Ground-state bootstrap of coupled anharmonic modes

On the whole of ℝ², with ħ = 1, H = ½(p_x² + p_y²) + V and
  V = −0.5x² + 0.5x⁴ + 0.25y⁴ + 0.25x²y² − 0.5y.
Bound the ground energy E₀ on both sides.

Bounds, including derived ones, are rounded outwards (lower ones down, upper ones up). Widths, growth factors and percentages come from the printed numbers, and keep two significant digits.

The ground state is invariant under x → −x. The partial derivatives of V are
  V_x = 2x³ + 0.5xy² − x
  V_y = 0.5x²y + y³ − 0.5
Stationarity, ⟨[H, O]⟩ = 0, gives
  O = xp_x: ⟨p_x²⟩ = 2⟨x⁴⟩ + 0.5⟨x²y²⟩ − ⟨x²⟩
  O = yp_y: ⟨p_y²⟩ = 0.5⟨x²y²⟩ + ⟨y⁴⟩ − 0.5⟨y⟩
  O = p_y: 0.5⟨x²y⟩ + ⟨y³⟩ − 0.5 = 0
So E₀ = ⟨ε⟩, with ε = 1.5x⁴ + 0.75x²y² + 0.75y⁴ − x² − 0.75y.

Every state has ⟨O†O⟩ ≥ 0, and the ground state also has ⟨O†[H, O]⟩ ≥ 0, as O cannot lower its energy. For O = ∂_x + W, with a polynomial W, these are ⟨P⟩ ≥ 0 and ⟨N⟩ ≥ 0, where
  P = xV_x + W² − W_x, N = ½V_xx − 2WV_x + 0.5|∇W|², and likewise in the other variables.

From below:
  O = ∂_x + 0.8x: P₁ = 2x⁴ + 0.5x²y² − 0.36x² − 0.8
  O = ∂_y − 0.5 + 0.9y + 0.1x² + 0.3y²: P₂ = 0.01x⁴ + 0.56x²y² + 1.09y⁴ + 0.18x²y + 0.54y³ − 0.1x² + 0.51y² − 2y − 0.65
  ε − 0.5P₁ − 0.5P₂ = 0.495x⁴ + 0.22x²y² + 0.205y⁴ − 0.09x²y − 0.27y³ − 0.77x² − 0.255y² + 0.25y + 0.725
This equals 0.34 + vᵀGv, where the positive pivots of G's Gaussian elimination show that it is a sum of squares:
  v = (y², x², y, 1), G = [0.205, 0.11, −0.135, −0.2; 0.11, 0.495, −0.045, −0.385; −0.135, −0.045, 0.145, 0.125; −0.2, −0.385, 0.125, 0.385], pivots ≈ 0.21, 0.44, 0.054, 0.011
Hence E₀ ≥ 0.34.

From above:
  O = ∂_x + 2.2x: N₃ = −8.8x⁴ − 2.2x²y² + 7.4x² + 0.25y² + 1.92
  O = ∂_y + 1.6y: N₄ = −1.6x²y² − 3.2y⁴ + 0.25x² + 1.5y² + 1.6y + 1.28
  −ε − 0.2N₃ − 0.3N₄ − 0.2V_y = 0.26x⁴ + 0.17x²y² + 0.21y⁴ − 0.1x²y − 0.2y³ − 0.555x² − 0.5y² + 0.27y − 0.668
This equals −1.17 + vᵀGv:
  v = (y², x², y, 1), G = [0.21, 0.085, −0.1, −0.28; 0.085, 0.26, −0.05, −0.2775; −0.1, −0.05, 0.06, 0.135; −0.28, −0.2775, 0.135, 0.502], pivots ≈ 0.21, 0.23, 0.012, 0.0069
Hence E₀ ≤ 1.17.

Give weight 1 to x and y and weight 2 to each momentum. Both conditions, for all O up to a total weight, and stationarity, for products of two such O, form a semidefinite program in the moments. Its least and greatest ⟨H⟩ bound E₀, and its duals are checked exactly. The width between the bounds is relative to the zero-point energy, E₀ − min V ≈ 1.07.

constraints | free moments | lower | upper | width | seconds
⟨V⟩ with position moments only | 8 | −0.3615 | none | — | 0.02
weight 2, without ⟨O†[H, O]⟩ ≥ 0 | 7 | 0.405 | none | — | 0.03
weight 2 (8 operators) | 10 | 0.405 | 1.118 | 0.67 | 0.04
weight 3 (16 operators) | 20 | 0.7011 | 0.754 | 0.049 | 0.07
weight 4 (30 operators) | 30 | 0.706392 | 0.7077 | 0.0012 | 0.2
weight 5 (50 operators) | 48 | 0.70642339 | 0.7064262 | 2.6×10⁻⁶ | 0.5
weight 6 (80 operators) | 65 | 0.70642348 | 0.70642352 | 3.7×10⁻⁸ | 2

Trial states give E₀ ≤ 0.7079 (Hartree product) and E₀ ≤ 0.70642349 (44 oscillator states a variable). The bootstrap's upper bound passes the first at weight 4.

With constraints left out at weight 4, each bound's distance from the opposite end of the best interval, [0.70642348, 0.70642349], grows by the factor in brackets:

restriction | lower | upper
momenta appear in no product | 0.694 (×390) | 1.113 (×320)
no product of two momenta | 0.70618 (×7.7) | 0.7079 (×1.2)
no O above weight 2 mixes variables | 0.7038 (×83) | 0.718 (×9.1)
⟨O†[H, O]⟩ ≥ 0 only to weight 3, stationarity kept | 0.7019 (×140) | 0.753 (×36)
⟨O†O⟩ only to weight 3 | 0.7024 (×130) | 0.727 (×16)

The same constraints bound other means. The further columns are uncertified.

mean of | certified at weight 4 | a loose optimum at weight 2, without ⟨O†[H, O]⟩ ≥ 0 | Hartree product state
y | [0.35478, 0.35572] | 0.27 | 0.35
x² | [0.4211, 0.4245] | 0.65 | 0.42
y² | [0.52655, 0.52748] | 0.56 | 0.53
x²y² | [0.2108, 0.2135] | 0.37 | 0.22
x⁴ | [0.4670, 0.4686] | 0.43 | 0.47
p_x² | [0.6183, 0.6195] | 0.38 | 0.62

The covariance of x² and y² is in [−0.0132, −0.0082], so they are anticorrelated. O = x − 0.02xy − 0.08x³ − 0.02xy² has zero mean, ⟨O[H, O]⟩ ≤ 0.3973 and ⟨O²⟩ ≥ 0.3387, so E₁ − E₀ ≤ 1.174 (diagonalization gives 1.160). A Gaussian with variances 0.39 and 0.38, centred at (0, 0.34), gives E₀ ≤ 0.7385, above the best upper bound by 3.0% of the zero-point energy.